Metropolis dynamics of the antiferromagnetic Ising chain

Each site of an infinite chain has a spin + or −. A configuration's weight has a factor 1/3 for each pair of equal neighbours. Each site flips at the rate min(1, new weight/old weight). Bound the generator's gap Δ in equilibrium.

All bounds are rounded outwards (lower ones down, upper ones up), and the certificate's g − Σa is rounded down. The percentage width comes from the printed bounds, as does the percentage after “at least”, which is rounded down.

Minus the generator is H = Σhᵢ, where hᵢ flips site i (the dot), and is a projector times the sum g of its two rates:
context | + → − | − → + | g
+·+ | 1 | 1/9 | 10/9
+·− −·+ | 1 | 1 | 2
−·− | 1/9 | 1 | 10/9

Path coupling gives Δ ≥ κ if a one-site difference between two copies always heals faster, by κ, than it spreads. It spreads to a neighbour at the difference of that neighbour's two flip rates. The worst contexts, one for each net rate:
context | healing rate | spreading rates at offsets −1,1 | net
++·−− | 2 | 0, 0 | 2
++·++ | 10/9 | 0, 0 | 10/9
++·+− | 10/9 | 0, 8/9 | 2/9
+−·−+ | 10/9 | 8/9, 8/9 | −2/3
So it fails.

On 2 free sites (in parentheses) between fixed ones, the nonzero blocks of H are
+(++,+−,−+,−−)+ (and 1 more with this spectrum): [[18,−9,−9,0], [−1,10,0,−9], [−1,0,10,−9], [0,−9,−9,18]]/9, eigenvalues 0, 10/9, 2, 28/9
+(++,+−,−+,−−)− (and 1 more with this spectrum): [[18,−9,−9,0], [−9,18,0,−9], [−1,0,2,−1], [0,−9,−9,18]]/9, characteristic polynomial x(x − 2)(9x² − 38x + 24), eigenvalues 0, (19 − √145)/9, 2, (19 + √145)/9

On 3 free sites, the nonzero blocks of H are
+(+++,++−,+−+,+−−,−++,−+−,−−+,−−−)+ (and 1 more with this spectrum): [[27,−9,−9,0,−9,0,0,0], [−1,19,0,−9,0,−9,0,0], [−1,0,19,−9,0,0,−9,0], [0,−9,−9,27,0,0,0,−9], [−1,0,0,0,19,−9,−9,0], [0,−1,0,0,−1,3,0,−1], [0,0,−9,0,−9,0,27,−9], [0,0,0,−9,0,−9,−9,27]]/9, eigenvalues 0, 0.613, (23 − √97)/9, 2.13, 2.51, …
+(+++,++−,+−+,+−−,−++,−+−,−−+,−−−)− (and 1 more with this spectrum): [[27,−9,−9,0,−9,0,0,0], [−9,27,0,−9,0,−9,0,0], [−1,0,11,−1,0,0,−9,0], [0,−9,−9,27,0,0,0,−9], [−1,0,0,0,19,−9,−9,0], [0,−1,0,0,−9,11,0,−1], [0,0,−9,0,−9,0,19,−1], [0,0,0,−9,0,−9,−9,27]]/9, characteristic polynomial x(9x − 20)(9x² − 46x + 48)(81x⁴ − 918x³ + 3548x² − 5320x + 2368), eigenvalues 0, 0.759, (23 − √97)/9, 20/9, 2.30, …

A short certificate, checked exactly, is M = {h₁,h₂} + ΣᵢΣ_P aᵢ(P) g(P) Pᵢ ≥ 0, where h = Σg(P) P, with one projector P for each context:
context | g | a₁, a₂ | g − Σa
+·+, −·− | 10/9 | 0.43, 0.42 | 0.261
+·−, −·+ | 2 | 0.8, 0.94 | 0.26
The anticommutators have total weight 1 at distance 1, as in H², and farther terms commute and have products ≥ 0. So the translates of M add up to at most H² − 0.26H, and Δ ≥ 0.26.

The transfer matrix on +, − is [[1,3], [3,1]]/3. From (3x + 2)(3x − 4) = 0 its top eigenvalue is 4/3, with eigenvector (1, 1). So P(++) = 1/8, P(+−) = 3/8, P(−+) = 3/8, P(−−) = 1/8.

Upper bounds. A test function Σₓe^(ikx)uₓ gives Δ ≤ f/S, its Dirichlet form over its variance, per site. Below, [w] is 1 where the string w occurs and 0 elsewhere. For u = spin at k = π, f sums probability × rate × |change|² over one direction of each move that contributes: +(−→+)+ 9/32 × 1/9 × 4; +(−→+)− 3/32 × 1 × 4; −(−→+) 1/8 × 1 × 4. S is the Fourier sum of the covariances at all distances, and both come from unrounded values. The best few distinct bounds from each length of string, with k the best multiple of π/2 or π/3 for each u:
u | mean | covariance at distance 0, 1, … | k | S | f | Δ ≤
spin | 0 | 1, −1/2, 1/4 | π | 3 | 1 | 1/3
[++] | 1/8 | 7/64, 1/64, −1/128 | 2π/3 | 7/64 | 7/32 | 2
[+−] | 3/8 | 15/64, −9/64, 9/128 | π | 51/64 | 7/16 | 28/51
[++−] | 3/32 | 87/1024, −9/1024, −9/1024 | 2π/3 | 57/512 | 127/512 | 127/57
[+−+] | 9/32 | 207/1024, −81/1024, 81/1024 | π | 693/1024 | 65/256 | 260/693
[+−+−] | 27/128 | 0.166, −729/16384, 0.0742, −729/16384 | π | 0.582 | 1227/4096 | 0.515
Optimizing u on 2, 3, 4, 7, 9 sites (2, 4, 8, 64, 256 parameters, 0.4 s) gives Δ ≤ 1/3, 0.3236, 0.32170, 0.32115, 0.32114 at k = π.

Lower bounds. Let εₘ be the least nonzero level of m consecutive terms with the worst fixed boundary. Terms more than 1 apart commute, so their products are ≥ 0, and ‖h‖ ≤ 2. Squaring the block and adding its translates, as Knabe did, then gives Δ ≥ (mεₘ − 2)/(m − 1). Gosset and Mozgunov's weights j(m + 1 − j) on the terms give (75/77)(ε₈ − 2/15) at m = 8. More flexibly, a semidefinite program makes Σᵢⱼhᵢhⱼ/(m − |i − j|) − γΣhᵢ/m + Y⊗1 − 1⊗Y ≥ 0 on the block, where Y acts on the excited states of m − 1 terms, within each class of strings that they connect. Over all translates Y cancels and only distant products are missing, so H² ≥ γH and Δ ≥ γ.
m | largest matrix | εₘ ≥ | that boundary | Knabe | Gosset–Mozgunov | unknowns in Y | γ | seconds
2 | 4 | 0.7731 | +…− | none | none | 4 | 0.262 | 0.01
3 | 8 | 0.6129 | +…+ | none | 0.0179 | 24 | 0.300 | 0.02
4 | 16 | 0.5253 | +…− | 0.0337 | 0.149 | 112 | 0.3132 | 0.03
5 | 32 | 0.4720 | +…+ | 0.09 | 0.203 | 480 | 0.3182 | 0.09
6 | 64 | 0.4369 | +…− | 0.124 | 0.230 | 1984 | 0.3200 | 2
7 | 128 | 0.4126 | +…+ | 0.148 | 0.245 | 8064 | 0.32071 | 68
8 | 256 | 0.3949 | +…− | 0.1656 | 0.254 | – | not run | 0.1

What mattered at m = 6. Each version of that inequality is limited by a worst block state (uncertified), whose products at distance 0, 1, … add up to about the best γ, in units of its energy. With Y = 0 it has 6, 17, 27, 27, 17, 6% of its energy on successive terms (averaged over degenerate states), whereas Y forces equal shares.
version | % of its energy in the leading contexts | products by distance | γ
Y = 0 | +·−: 29, −·+: 29, +·+: 21, −·−: 21 | 1.630, −1.443, 0.017, 0.003, 0.0004, ≈0 | 0.207
no products beyond distance 1 | +·−: 26, −·+: 26, +·+: 24, −·−: 24 | 1.570, −1.281 | 0.289
full | +·−: 31, −·+: 31, +·+: 19, −·−: 19 | 1.655, −1.355, 0.016, 0.003, 0.001, 0.0004 | 0.3200

So 0.32071 ≤ Δ ≤ 0.32114, a width of 0.13% of the upper bound. The level ε₈ exceeds Δ by at least 22%.